Is there a gap in a qubit chain with the moves 0001 ↔ 0011 and 0010 ↔ 0110?

Each site of an infinite chain has the states |0⟩, |1⟩, and H = Σhᵢ, where hᵢ acts on 4 consecutive sites as P₁ + P₂ + (1/2)P₃, with orthogonal projectors on
P₁: |0001⟩ − 2|0011⟩
P₂: 3|0010⟩ − 2|0110⟩
P₃: |1110⟩
Bound Δ, the infimum of the positive spectrum over all finite defects and domain walls between zero-energy states.

All bounds are rounded outwards (lower ones down, upper ones up). The percentage width comes from the printed bounds.

Up to period 3, the repeating patterns on which no term acts are 0, 1 and 01.

Upper bounds. H maps a finite defect in such patterns only to other shapes and positions of it, and any positive level among these is at least Δ (z is the Bloch phase per step, tried at ±1). A search of hundreds of defects for low levels gave these examples:
- …111 001 000… and …111 011 000… form a closed class, which stays in place. On it 26H = [[31,−12], [−12,21]]. Here the lowest level is 1/2.
- …000 111… only hops, in steps of 1. On it 5H = 5 − 2z − 2z⁻¹. At z = 1 this is 1/5.
- …1010 001 000… and …1010 011 000… form a closed class, which stays in place. On it 65H = [[58,−56], [−56,72]]. Here the lowest level is (65 − 7√65)/65 ≤ 0.131757.

On 5 sites, h₁+h₂ splits the strings on which it acts into connected classes:
00001 00011 00111: [[1,−2,0], [−2,5,−2], [0,−2,4]]/5, eigenvalues 0, 3/5, 7/5
00010 00110: [[58,−56], [−56,72]]/65, characteristic polynomial 65x² − 130x + 16, eigenvalues (65 − 7√65)/65, (65 + 7√65)/65
00100 01100 (and 3 more with this spectrum): [[9,−6], [−6,4]]/13, eigenvalues 0, 1
01110 (and 3 more with this spectrum): 1/2

On 7 sites, h₁+h₂+h₃+h₄ has these lowest classes:
0000001 0000011 0000111 0001111 0011111: [[1,−2,0,0,0], [−2,5,−2,0,0], [0,−2,5,−2,0], [0,0,−2,5,−2], [0,0,0,−2,4]]/5, characteristic polynomial x(25x² − 40x + 11)(25x² − 60x + 31), eigenvalues 0, (4 − √5)/5, (6 − √5)/5, (4 + √5)/5, (6 + √5)/5
0000010 0000110 0001110 0011110: [[116,−112,0,0], [−112,170,−52,0], [0,−52,195,−52], [0,0,−52,169]]/130, characteristic polynomial 6500x⁴ − 32500x³ + 53395x² − 31045x + 3734, eigenvalues 0.160, 0.981, 1.67, 2.19
0000100 0001100 0011100 (and 2 more with this spectrum): [[116,−112,0], [−112,170,−52], [0,−52,169]]/130, characteristic polynomial 650x³ − 2275x² + 2031x − 266, eigenvalues 0.158, 1.23, 2.11
0001000 0011000 (and 7 more with this spectrum): [[58,−56], [−56,72]]/65, characteristic polynomial 65x² − 130x + 16, eigenvalues (65 − 7√65)/65, (65 + 7√65)/65
0101110 (and 22 more with this spectrum): 1/2
1000001 1000011 1000111 1001111: [[1,−2,0,0], [−2,5,−2,0], [0,−2,5,−2], [0,0,−2,4]]/5, characteristic polynomial x(x − 1)(25x² − 50x + 17), eigenvalues 0, (5 − 2√2)/5, 1, (5 + 2√2)/5

Lower bounds. Let εₘ be the least nonzero level of m consecutive terms with open ends. Terms more than 3 apart commute, so their products are ≥ 0, and ‖h‖ ≤ 1. Squaring the block and adding its translates, as Knabe did, then gives Δ ≥ (mεₘ − 3²)/(m − 3), which no length below makes positive. More flexibly, a semidefinite program makes Σᵢⱼhᵢhⱼ/(m − |i − j|) − γΣhᵢ/m + Y⊗1 − 1⊗Y ≥ 0 on the block, where Y acts on the excited states of m − 1 terms, within each class of strings that they connect. Over all translates Y cancels and only distant products are missing, so H² ≥ γH and Δ ≥ γ.
m | largest matrix | εₘ ≥ | in the class of | unknowns in Y | γ | seconds
4 | 5 | 0.1317 | 0001000 | 45 | 0.131756 | 0.1
5 | 6 | 0.1317 | 00010000 | – | not run | 0.02
6 | 8 | 0.1317 | 000100000 | – | not run | 0.04
7 | 10 | 0.1317 | 0001000000 | – | not run | 0.09
8 | 12 | 0.1317 | 00010000000 | – | not run | 0.2
9 | 16 | 0.1317 | 000100000000 | – | not run | 0.4

What mattered at m = 4. Each version of that inequality is limited by a worst block state (uncertified), whose products at distance 0, 1, … add up to about the best γ, in units of its energy. With Y = 0 it has 6, 25, 50, 19% of its energy on successive terms (averaged over degenerate states), whereas Y forces equal shares.
version | % of its energy in the leading parts of h | products by distance | γ
Y = 0 | P₂: 47, P₁: 42, P₃: 11 | 0.945, −0.740, −0.441, ≈0 | none
full | P₁: 50, P₂: 50 | 1.000, −0.868, ≈0, ≈0 | 0.131756

So 0.131756 ≤ Δ ≤ 0.131757, a width of under 0.001% of the upper bound.